Vibrational levels v = 0 to 6 of ¹⁰⁹Ag¹⁸O

The ²Σ⁺ state of ¹⁰⁹Ag¹⁸O, not rotating and with electron spin ignored, is modelled in cm⁻¹ on the whole line by

H = −2.456 d²/dx² + V, V = 22590y² − 2300y³ + 3800y⁴ − 400y⁵, y = 1 − e⁻ˣ < 1.

Here x = 1.5(r − 1.95) for a bond length r in Å, and the reduced mass 15.446 u gives the kinetic coefficient K = 2.456. V was fitted to CCSD(T)/def2-TZVPP energies from 1.70 to 2.36 Å (rms error 3 cm⁻¹ about its unrounded minimum) and made to keep a single well outside that range; the rounded numbers define H.

Enclose the eigenvalues E₀ < … < E₆. Could a single Morse curve have these 7 levels? All claims are about this model, not about experiment.

Bounds, including derived ones and any figure marked "at least", are rounded outwards (lower ones down, upper ones up). Unless stated otherwise, widths and differences come from the printed numbers.

A lower bound on E₆ from a trial function needs one on E₇ first. The Morse curve M = 22600(y − 0.0026)² − 11 lies under V, since V − M ≈ 10.85 + 117.5y − 10y² − 2300y³ + 3800y⁴ − 400y⁵ is never negative for y ≤ 1 (Sturm's theorem). Its levels, 469.9674(v + ½) − 2.456(v + ½)² − 11, are lower bounds by the min–max principle: E₀ ≥ 223.3, E₁ ≥ 688.4, E₂ ≥ 1148.5, E₃ ≥ 1603.8, E₄ ≥ 2054.1, E₅ ≥ 2499.5, E₆ ≥ 2940.0 and E₇ ≥ 3375.6.

As trial functions take φ_v = exp(−(95.8 − v)x − 96.7e⁻ˣ) L_v^(191.6 − 2v)(193.4e⁻ˣ), with L a Laguerre polynomial. They are the eigenfunctions of a Morse curve close to 22966(y − 0.00414)², and their mean energies ε and variances σ² are rational. Kato's inequalities, ε − σ²/(β − ε) ≤ E_v ≤ ε + σ²/(ε − α) for E_(v−1) ≤ α < ε < β ≤ E_(v+1), pass each level's best bound so far to its neighbour. Going down, the first step is 2966.841 − 571.22/(3375.6 − 2966.841) for E₆. Going up from E₀ ≤ 235.42, the first step is 701.782 + 271.2/466.362 for E₁.

v | ε | σ² | lower | upper
0 | 235.412 | 125.5 | 235.14 | 235.42
1 | 701.782 | 271.2 | 701.19 | 702.37
2 | 1163.713 | 285.2 | 1163.08 | 1164.34
3 | 1621.196 | 248.6 | 1620.64 | 1621.75
4 | 2074.219 | 237.6 | 2073.68 | 2074.75
5 | 2522.771 | 323.2 | 2522.04 | 2523.50
6 | 2966.841 | 571.22 | 2965.44 | 2968.13

Lehmann's method uses all functions at once: if (H − λ)(H − 3375.6) is negative on a j-dimensional space, at least j levels lie between λ and 3375.6, and as at most 7 lie below that, E_(7−j) > λ. Take exp(−(89.8 + k)x − 96.7e⁻ˣ) for k = 0, …, N − 1, which span φ₀ to φ₆ at N = 7. With Ritz values from above, the widths for some of the levels, in parts per million of the fundamental (466.6 cm⁻¹), are as follows. The first row is the table above, and the others are taken before rounding. Only the first row's time includes optimizing the exponents.

functions | E₀ | E₁ | E₃ | E₄ | E₅ | E₆ | time
one each | 600 | 2500 | 2400 | 2300 | 3100 | 5800 | 600 ms
N = 7 | 0.0049 | 0.30 | 62 | 250 | 650 | 2600 | 9 ms
N = 11 | <0.001 | <0.001 | 0.0027 | 0.045 | 0.42 | 5.3 | 10 ms
N = 15 | <0.001 | <0.001 | <0.001 | <0.001 | <0.001 | <0.001 | 20 ms

Combining the same 7 functions divides the width by 120000 for E₀, and by 2.2 for E₆. For v = 2 and 3, ε is provably below E_v (by up to 0.061), so the mean alone would have been a false upper bound. The best of these enclosures for ¹⁰⁹Ag¹⁸O, rounded outwards, are:

v | E_v | E_v − 2E_(v−1) + E_(v−2)
0 | [235.15775, 235.15776] | –
1 | [701.72036, 701.72037] | –
2 | [1163.75548, 1163.75549] | [−4.52751, −4.52747]
3 | [1621.25689, 1621.25690] | [−4.53373, −4.53369]
4 | [2074.21838, 2074.21839] | [−4.53994, −4.53990]
5 | [2522.63380, 2522.63381] | [−4.54609, −4.54605]
6 | [2966.49701, 2966.49702] | [−4.55223, −4.55219]

A Morse spectrum has equal second differences, so these levels are not one. Extrapolating it from the lowest three gives 15E₂ − 24E₁ + 10E₀ for v = 6. That lies in [2966.62082, 2966.62131], and is too high by at least 0.12 cm⁻¹.

Gaps and ratios use the printed bounds unless stated. Intermediate decimals and uncertified values are each rounded from full precision.